Free energy of a spin-1 Heisenberg cluster of seven sites

Quantum spins a, b, c, d, e, f, g of size 1 have H = ΣJ S·S′ = −2 (a·c + a·d + a·e + a·f + a·g + b·c + b·d + b·e + b·f + b·g). With ħ and Boltzmann's constant 1, bound F = −T ln Z at T = 3.

Bounds are rounded outwards (lower ones down, upper ones up), and the gaps between them come from the printed numbers.

There are 3⁷ = 2187 states. With X = S(S + 1) = 2, the means mₙ of Hⁿ over them are m₁ = 0, m₂ = ΣJ²XX′/3 = (10×4×2²)/3 = 160/3 and, with no triangles, m₃ = −ΣJ³XX′/6 = −(−10×8×2²)/6 = 160/3. Exact integer traces give the next ones as 87040/9, 828800/27, 2757120, 152481280/9.

Adding angular momenta, −2 a·(c + d + e + f + g) ≥ −10 and −2 b·(c + d + e + f + g) ≥ −10, so H ≥ −20. Likewise −2 a·(c + d + e + f + g) ≤ 12 and −2 b·(c + d + e + f + g) ≤ 12, so H ≤ 24.

Z/2187 is the mean over the spectrum of φ(x) = exp(−(1/3)x), whose derivatives alternate in sign. A Gauss, Radau or Lobatto rule replaces the spectrum by a few weighted nodes with the same first K moments. It fixes none, one or both of those two ends as nodes, and the others are the roots of an orthogonal polynomial. By Hermite's remainder it overestimates Z if it has a node at −20, and otherwise underestimates it.
K = 2: Radau gives (2/17) φ(−20) + (15/17) φ(8/3) ≈ 92.44 + 0.36, so F ≥ −36.663.
   Radau gives (54/59) φ(−20/9) + (5/59) φ(24) ≈ 1.920 + 3×10⁻⁵, so F ≤ −25.027.
K = 3: Lobatto gives (34/489) φ(−20) + 0.8864 φ(3/8) + (25/567) φ(24) ≈ 54.63 + 0.78 + 1×10⁻⁵, so F ≥ −35.116.
   Gauss, from the roots of 3x² − 3x − 160, gives 0.5342 φ((3 − √1929)/6) + 0.4658 φ((3 + √1929)/6) ≈ 5.188 + 0.034, so F ≤ −28.029.
K = 4: Radau, from the roots of 165x² − 1308x − 5752, gives 0.035275 φ(−20) + 0.7016 φ(−3.148) + 0.2631 φ(11.07) ≈ 27.72 + 2.00 + 0.01, so F ≥ −33.248.
   Radau, from the roots of 561x² + 2868x − 22300, gives 0.3421 φ(−9.359) + 0.6373 φ(4.247) + 0.02061 φ(24) ≈ 7.745 + 0.155 + 7×10⁻⁶, so F ≤ −29.271.
K = 5: Lobatto, from the roots of 21711x² − 37172x − 807460, gives 0.02435 φ(−20) + 0.5340 φ(−5.302) + 0.4286 φ(7.014) + 0.01301 φ(24) ≈ 19.13 + 3.13 + 0.04 + 4×10⁻⁶, so F ≥ −32.385.
   Gauss, from the roots of x³ − 2.6842x² − 178.65x + 89.822, gives 0.17518 φ(−12.359) + 0.7000 φ(0.4997) + 0.1248 φ(14.54) ≈ 10.78 + 0.59 + 0.001, so F ≤ −30.364.
K = 6: Radau, from the roots of x³ − 12.206x² − 103.16x + 421.77, gives 0.016918 φ(−20) + 0.3406 φ(−7.834) + 0.5727 φ(3.196) + 0.06983 φ(16.84) ≈ 13.29 + 4.64 + 0.20 + 0.0003, so F ≥ −31.764.
   Radau, from the roots of x³ + 5.987942x² − 134.3148x − 254.8980, gives 0.1077221 φ(−14.18831) + 0.63688 φ(−1.797) + 0.24686 φ(9.997) + 0.0085390 φ(24) ≈ 12.1976 + 1.1593 + 0.0088 + 3×10⁻⁶, so F ≤ −30.848.

Twenty traces took 5 s. Gaps are relative to −T ln 2187 − F, which is 8.25 at the last row's midpoint, and some odd K are skipped.
K | F ≥ | F ≤ | gap
6 | −31.764 | −30.848 | 11%
7 | −31.486 | −31.111 | 4.5%
8 | −31.378 | −31.240 | 1.7%
9 | −31.334 | −31.287 | 0.57%
10 | −31.322 | −31.307 | 0.18%
12 | −31.31641 | −31.31548 | 0.011%
14 | −31.316081 | −31.316039 | 0.00051%
16 | −31.3160649 | −31.3160637 | 1.5×10⁻⁵%

The susceptibility has χT = tr M²e^(−H/T)/Z, with M = ΣSᶻ. The same rules bound that trace, on the spectrum weighted by M², and it is divided by the opposite bound on Z. The mean of M² over all states is ΣX/3 = 14/3, that of M²H is (2/9)ΣJXX′ = −160/9, and higher powers of H give 9440/27, −77120/27, 1919360/27, −53469440/81. With K = 12:
T | F ≥ | F ≤ | χT ≥ | χT ≤
12 | −94.469 | −94.468 | 6.512 | 6.513
6 | −50.483 | −50.482 | 8.995 | 8.996
3 | −31.317 | −31.315 | 13.736 | 13.743
3/2 | −24.46 | −24.39 | 17.10 | 18.08
3/4 | −22.09 | −21.77 | 14.81 | 27.18